The one-dimensional soft-Coulomb model of H₂

Two electrons on a continuous line repel by w(r) = 1/√(r² + 1), in atomic units. Fixed nuclei of charges 1 and 1 at x = −3 and 3 attract each with v(x) = −1/√((x + 3)² + 1) − 1/√((x − 3)² + 1). E is the lowest singlet, and E′ the second singlet. Nuclear repulsion is not included.

Bounds, including those on v and orbital energies, are rounded outwards (lower ones down, upper ones up). Gaps come from the printed numbers.

Cutting the line at ±16 with Neumann conditions can only lower E, and v ≥ −0.130 outside. With one or two electrons out there, their repulsion dropped and the rest bounded as below, the energy is at least −0.858 − 0.130 = −0.988 or −2 × 0.130 = −0.260. So a lower bound for |x| < 16 holds on the whole line, up to −0.988.

At the nuclei, v(3) = −1/√37 − 1 = −1.164. Inside the cuts, orbitals 1 to 4 have energies of at least −0.858, −0.827, −0.497, −0.358. Dropping w gives E ≥ −2 × 0.858 = −1.716.

A preliminary trial state gives E ≤ −1.5. Bazley's inequality w ≥ P[P(w + c)⁻¹P]⁻¹P − c holds for any projection P and shift c > 0. If P keeps the orbital products with energy under the cutoff −1.5 + c, all others stay at or above −1.5, and a finite matrix gives the bound. For the orbitals (1,1) alone, ⟨w⟩ ≈ 0.438 would become 1/2.133 − 0.15 ≈ 0.319 at c = 0.15. The cutoff −1.35 keeps (1,1), (1,2), (1,3) and (2,2), where 1/(w + 0.15) ≈ [[2.133, 0, −0.239, −0.851], [0, 1.326, 0, 0], [−0.239, 0, 2.068, 0.415], [−0.851, 0, 0.415, 2.203]]. From unrounded entries and orbital energies, H becomes [[−1.3094, 0, 0.0218, 0.2105], [0, −1.0801, 0, 0], [0.0218, 0, −0.9999, −0.0865], [0.2105, 0, −0.0865, −1.2523]], which gives −1.505. The final trial state's main configurations in the first eight orbitals have these uncertified weights.
orbitals | energy | in that matrix's lowest state | in the final trial state
(1,1) | −2 × 0.858 = −1.716 | 0.5385 | 0.5378
(2,2) | −2 × 0.827 = −1.654 | 0.4403 | 0.4405
(1,3) | −0.858 − 0.497 = −1.355 | 0.0212 | 0.0202
(2,4) | −0.827 − 0.358 = −1.185 | left out | 0.0013
all others | – | under 0.0005 | 0.0002

Rayleigh–Ritz with walls at ±16 gives upper bounds, and gaps are relative to w's effect, 0.212.
c | cutoff | Neumann states | lower | upper | gap | time
0.15 | −1.35 | 4 | −1.5041 | −1.5023 | 0.85% | 80 ms
0.5 | −1 | 12 | −1.50357 | −1.50339 | 0.085% | 90 ms
1 | −0.5 | 37 | −1.503540 | −1.503529 | 0.0052% | 90 ms
So −1.503540 ≤ E ≤ −1.503529. Removing one electron leaves H₂⁺ in [−0.85732, −0.85731], costing 0.646209 to 0.646230.

The same method encloses the other state.
state | bound without w (inside the cuts) | main orbitals and weight | lower | upper | minus E
second singlet | −1.685 | (1,2), 39% | −1.140021 | −1.140008 | [0.363508, 0.363532]

Moving the two nuclei gives:
distance | nuclear repulsion | that plus E | E′ − E
5 | w(5) = 0.1961 | [−1.34075, −1.34074] | [0.33905, 0.33907]
5.5 | w(5.5) = 0.1789 | [−1.33953, −1.33952] | [0.35210, 0.35212]
6 | w(6) = 0.16439899 | [−1.339142, −1.339130] | [0.363508, 0.363532]
6.5 | w(6.5) = 0.1521 | [−1.33909, −1.33908] | [0.37267, 0.37270]
7.5 | w(7.5) = 0.1322 | [−1.33923, −1.33922] | [0.38428, 0.38430]